The scattering parameter of the triangular potential in two dimensions, |m| = 1, bounded by its Born series

In the continuum in two dimensions, H = −∇² + g v(r) (ħ = 1, mass ½), with v(r) = 1 − r for r < 1 and v = 0 beyond. At zero energy and |m| = 1 the radial function R approaches r − a/r. How tightly do N Born terms confine a at g = 120 and g = −15.3, and what changes with |m| = 2?

Bounds are rounded outwards (lower ones down, upper ones up), as is the limit on the eigenvalues x, but coefficients in formulas go to the nearest. Percentages, except shares of μ, come from the printed numbers.

Expand R/r = Σ(−g)ⁿfₙ from the free solution f₀ = 1. Later orders are bounded and solve −fₙ₊₁″ − 3fₙ₊₁′/r = v fₙ with fₙ₊₁′(1) = −2fₙ₊₁(1). Then a = m₀g − m₁g² + m₂g³ − …, with mₙ = fₙ₊₁(1).

v f₀ = 1 − r
f₁ = 1/12 − r²/8 + r³/15
m₀ = 1/40 = 0.025
v f₁ = 1/12 − r/12 − r²/8 + 23r³/120 − r⁴/15
f₂ = 71/14400 − r²/96 + r³/180 + r⁴/192 − 23r⁵/4200 + r⁶/720
m₁ = 1/840 ≈ 0.001190476
v f₂ = 71/14400 − 71r/14400 − r²/96 + 23r³/1440 − r⁴/2880 − 359r⁵/33600 + 173r⁶/25200 − r⁷/720
f₃ = 211/793800 − 71r²/115200 + 71r³/216000 + r⁴/2304 − 23r⁵/50400 + r⁶/138240 + 359r⁷/2116800 − 173r⁸/2016000 + r⁹/71280
m₂ = 16211/266112000 ≈ 0.00006091796
m₃ = 65603/20756736000, m₄ ≈ 1.644774×10⁻⁷, m₅ ≈ 8.565539×10⁻⁹, m₆ ≈ 4.461449×10⁻¹⁰

These are moments of a positive measure μ on the eigenvalues x of the Birman–Schwinger kernel K = √v (−∇²)⁻¹ √v, and a = ∫ g dμ/(1 + gx). Here Tr K = 1/12 ≈ 0.083333 and Tr K² = 7/2400 ≈ 0.0029167, which exceeds each x², so 0 < x < 1/18.5. For g > −18.5, Jensen's inequality for dμ shows that (g/40)/(1 + g/21) is below a for repulsion and above it for attraction. For x dμ it gives a ≤ g/40 − (g²/840)/(1 + 16211g/316800). For (1 − 18.5x)dμ, whose mean is (m₁ − 18.5m₂)/(m₀ − 18.5m₁) = 33793/1584000, it gives a ≥ 0.00491671g/(1 + 33793g/1584000) + 0.0200833g/(1 + 2g/37). With m₀m₂ − m₁² = 7877/74511360000, m₀m₃ − m₁m₂ ≈ 6.4927×10⁻⁹ and m₁m₃ − m₂² ≈ 5.1579×10⁻¹¹, the two-point Gauss rule sharpens the first formula to (g/40 + 0.000344950g²)/(1 + 37735g/614406 + 0.000487903g²). Decimals are shown rounded, while these formulas, the Born sums and the bounds use unrounded ones. The tables use such rules for N moments, fixing nodes at the ends of the range as needed (Radau, Lobatto), and gaps are relative to a as found by direct integration.

At g = 120 the series diverges, its radius being below m₀/m₁ ≈ 21.00:
N | Born sum | lower | upper | gap
1 | 3.000 | 0.400 | 3.00 | 497%
2 | −14.14 | 0.446 | 0.711 | 51%
3 | 91.12 | 0.487 | 0.600 | 22%
4 | −564.3 | 0.5174 | 0.570 | 10%
5 | 3528 | 0.5187 | 0.5258 | 1.4%
6 | −22050 | 0.52316 | 0.5253 | 0.41%
7 | 137800 | 0.52319 | 0.523404 | 0.041%
Direct integration (uncertified) gives 0.523360, so the upper bound has 89% of the slack at N = 4. The hard sphere's a ≤ 1 beats the upper bound up to N = 1.

At g = −15.3 the sector has no bound state, since 15.3 < 18.5:
N | Born sum | lower | upper | gap
1 | −0.3825 | −2.22 | −0.38 | 106%
2 | −0.6612 | −2.00 | −1.40 | 35%
3 | −0.8794 | −1.89 | −1.666 | 13%
4 | −1.053 | −1.821 | −1.7289 | 5.3%
5 | −1.190 | −1.742 | −1.73139 | 0.61%
6 | −1.300 | −1.73234 | −1.7315720 | 0.044%
7 | −1.388 | −1.731594 | −1.73157578 | 0.0011%
Direct integration (uncertified) gives −1.73157592, so the four-term sum misses by 39% and the Gauss rule by 0.15%.

With |m| = 2, R approaches r² − a/r², R/r² = Σ(−g)ⁿfₙ, f₀ = 1 and −fₙ₊₁″ − 5fₙ₊₁′/r = v fₙ with fₙ₊₁′(1) = −4fₙ₊₁(1):
v f₀ = 1 − r
f₁ = 1/24 − r²/12 + r³/21
m₀ = 1/168 ≈ 0.005952381
v f₁ = 1/24 − r/24 − r²/12 + 11r³/84 − r⁴/21
f₂ = 11/10080 − r²/288 + r³/504 + r⁴/384 − 11r⁵/3780 + r⁶/1260
m₁ = 11/120960 ≈ 0.00009093915
v f₂ = 11/10080 − 11r/10080 − r²/288 + 11r³/2016 + 5r⁴/8064 − 667r⁵/120960 + r⁶/270 − r⁷/1260
f₃ = 97/4064256 − 11r²/120960 + 11r³/211680 + r⁴/9216 − 11r⁵/90720 − r⁶/96768 + 667r⁷/9313920 − r⁸/25920 + r⁹/147420
m₂ = 37/22702680 ≈ 1.629764×10⁻⁶
m₃ ≈ 3.055848×10⁻⁸
Now Tr K = 1/24 ≈ 0.041667 and Tr K² = 1/2240 ≈ 0.00044643, so 0 < x < 1/47. For g > −47, 0.00280458g/(1 + 5209g/609609) + 0.00314780g/(1 + g/47) ≤ a ≤ g/168 − (11g²/120960)/(1 + 592g/33033). At g = 120 that is 0.272 ≤ a ≤ 0.299, around the integrated 0.2826, a gap of 9.6% instead of 22%. The Gauss rule (g/168 + 0.0000491782g²)/(1 + 41443g/1760556 + 0.0000858344g²) gives a ≥ 0.2810. Numerically, the largest x is 1/52.10 instead of 1/19.20, and its share of μ 72% instead of 89%.